Weighted clusters for a compass-type model on the rhombus-decorated tungsten carbide net, K = −1

Spins 1/2 with Pauli matrices σ = (X, Y, Z) sit on the infinite tungsten carbide net with every bond replaced by two paths of two bonds. Its 3D cell has 14 sites (A1, A2, B1 to B12), and B8(0,1,1) is B8 shifted by (0,1,1) cells. Each cell's 24 bonds are equivalent, with K = −1: x-bonds A1–B1, A1–B3, A1–B8(0,1,1), A1–B9(0,0,1), A1–B10(−1,0,1), A1–B11, A2–B2(0,−1,0), A2–B4(0,−1,−1), A2–B5, A2–B6(0,0,−1), A2–B7(1,0,−1), A2–B12; y-bonds A1–B2, A1–B4, A1–B5(−1,0,0), A1–B6, A1–B7, A1–B12, A2–B1(1,0,0), A2–B3, A2–B8, A2–B9, A2–B10, A2–B11(0,−1,0).
H = Σ K σᵞᵢσᵞⱼ counts each bond once. Here γ is the bond's own axis. Bound the ground-state energy per site, e.

Bounds are rounded outwards (lower ones down, upper ones up). Gaps and percentages come from the printed numbers.

Let k be the mean of ⟨σᵞσᵞ⟩ over the bonds. Then e = −(12/7)k. A symmetry that permutes the bonds' axes permutes X, Y and Z with them, by a rotation that includes time reversal if the permutation is odd. A site's half of its bonds splits by axis into anticommuting sums, with norms (3, 3) at A1 and (0.5, 0.5) at B1. Their squares add, so e ≥ −(1/7)√(3² + 3²) − (6/7)√(0.5² + 0.5²) ≥ −1.2122.

Any state bounds e from above. These repeat a unit along the given cell vectors, perhaps with commuting or disjoint gates on top, so that interval arithmetic can evaluate them on the infinite lattice.
optimized unit | repeated by | e ≤
14 unentangled spins | (1,0,0) (0,1,0) (0,0,1) | −0.8571
14 spins with 24 commuting gates exp(−iθSᶻSᶻ), one a bond, in local axes | (1,0,0) (0,1,0) (0,0,1) | −0.9200
one 15-site and one 13-site cluster | (1,2,0) (1,0,0) (0,0,1) | −0.9172
one 15-site and one 13-site cluster joined by four 4-site gates | (1,2,0) (1,0,0) (0,0,1) | −0.9244

For Anderson's cluster bound, spread one cell's total coupling, −24 for k, over the matching terms in a cluster, to make an operator W. Averaged over its symmetry copies, ⟨W⟩ = 14e in the ground state, so e ≥ λ/14 for its lowest eigenvalue λ. The weights can be tuned, and other terms added with weights that cancel over equivalent places, since neither changes that average. These are six of 50 clusters tried with tuned weights, each the best trade-off of bound and simplicity in its size range, except V, picked as a weaker contrast:
I, B1 with its two neighbours and two further sites: B1, A1, A2(−1,0,0), B7, B7(0,0,−1)
II, a bond with five of its twelve neighbours: A1, B1, A2(−1,0,0), B5(−1,0,0), B7, B3, B11
III, a square with four of its 20 neighbours: A1, B3, A2, B12, B2(0,−1,0), B2, B11(0,−1,0), B11
IV, a bond with eight of its twelve neighbours and one further site: A1, B1, A2(−1,0,0), B5(−1,0,0), B10(−1,0,1), B7, B3, B11, B2, B12, A2(−1,0,1)
V, an octagon with two of its 36 neighbours and one further site: A1, B1, A2(−1,0,0), B10(−1,0,0), A1(0,0,−1), B9, A2, B3, B11, B8(0,1,0), A2(0,1,0)
VI, an octagon with six of its 36 neighbours: A1, B1, A2(−1,0,0), B10(−1,0,0), A1(0,0,−1), B9, A2, B3, B11, B8(0,1,0), B12, B5(−1,0,0), B6(0,0,−1), B7(0,0,−1)

The table has certified lower bounds on e, with the number of free weights in brackets. The gap is from a row's best bound to the best trial state's energy, relative to that energy's magnitude, 0.9244.
cluster | sites | bonds | equal weights | tuned weights | added pair terms | added four-site terms | gap | seconds
I | 5 | 4 | −1.1709 | −1.1429 (1) | −1.1429 (4) | none free | 24% | <0.1
II | 7 | 7 | −1.1294 | −1.0895 (5) | −1.0659 (23) | −1.0552 (42) | 14% | 0.3
III | 8 | 8 | −1.0819 | −1.0691 (1) | −1.0691 (6) | −1.0691 (30) | 16% | 0.3
IV | 11 | 12 | −1.0760 | −1.0479 (4) | −1.0265 (29) | not run | 11% | 2
V | 11 | 12 | −1.2122 | −1.2122 (1) | −1.2122 (6) | not run | 31% | 0.3
VI | 14 | 18 | −1.0739 | −1.0311 (4) | −1.0258 (55) | not run | 11% | 20
On VI, tuned weights close 29% of the gap from −1.0739 and added pair terms 3.5%. The 7 sites of II beat the 11 of V by 0.157.

Number the sites of VI from 1 to 14. Each row's terms share its weight evenly.
for | terms | equal weight | mean in a ground state of that W | tuned weight
k | 1–2, 1–8, 4–5, 5–6 | −16/3 | 0.839 | −5.4
k | 1–9, 5–10 | −8/3 | 0.906 | −0.7
k | 1–11, 1–12, 5–13, 5–14 | −16/3 | 0.315 | −6.3
k | 2–3, 3–4, 6–7, 7–8 | −16/3 | 0.394 | −5.9
k | 3–12, 3–14, 7–11, 7–13 | −16/3 | 0.818 | −5.7
Equal weights let k be 0.315 on 1–11 but 0.906 on the equivalent 1–9. Tuning gives these two terms the weights −1.6 and −0.35, and both means become 0.602 in a mixture of the tuned W's lowest states. With these rounded weights, interval Cholesky factorization proves W ≥ −14.4354, so e ≥ −1.0311.

That optimum still tells apart operators that the lattice makes equivalent. Added terms equalize the set below, the best of up to four tried, using two of the 51 further free weights.
added terms | mean beforehand | weight
Y₂Y₄, Y₆Y₈ | 0.543 | 0.1
Y₉Y₁₀ | 0.000 | −0.4
X₁₂X₁₄, X₁₁X₁₃ | 0.563 | 0.3
The five earlier weights are now −5, −1.5, −6.1, −5.7, −5.7. With this rounding, W ≥ −14.3757, so e ≥ −1.0269, a gain of 0.0042. The table's −1.0258 comes from a separate certificate, with all 55 free weights tuned to seven decimals.

The best lower bound is the table's entry for VI with added pair terms, whose certificate isn't printed. So −1.0258 ≤ e ≤ −0.9244, which is 0.0673 to 0.1687 below the unentangled state's −0.8571. Diagonalizing 14 sites with periods (1,0,0) (0,1,0) (0,0,1) gives an uncertified −0.9447.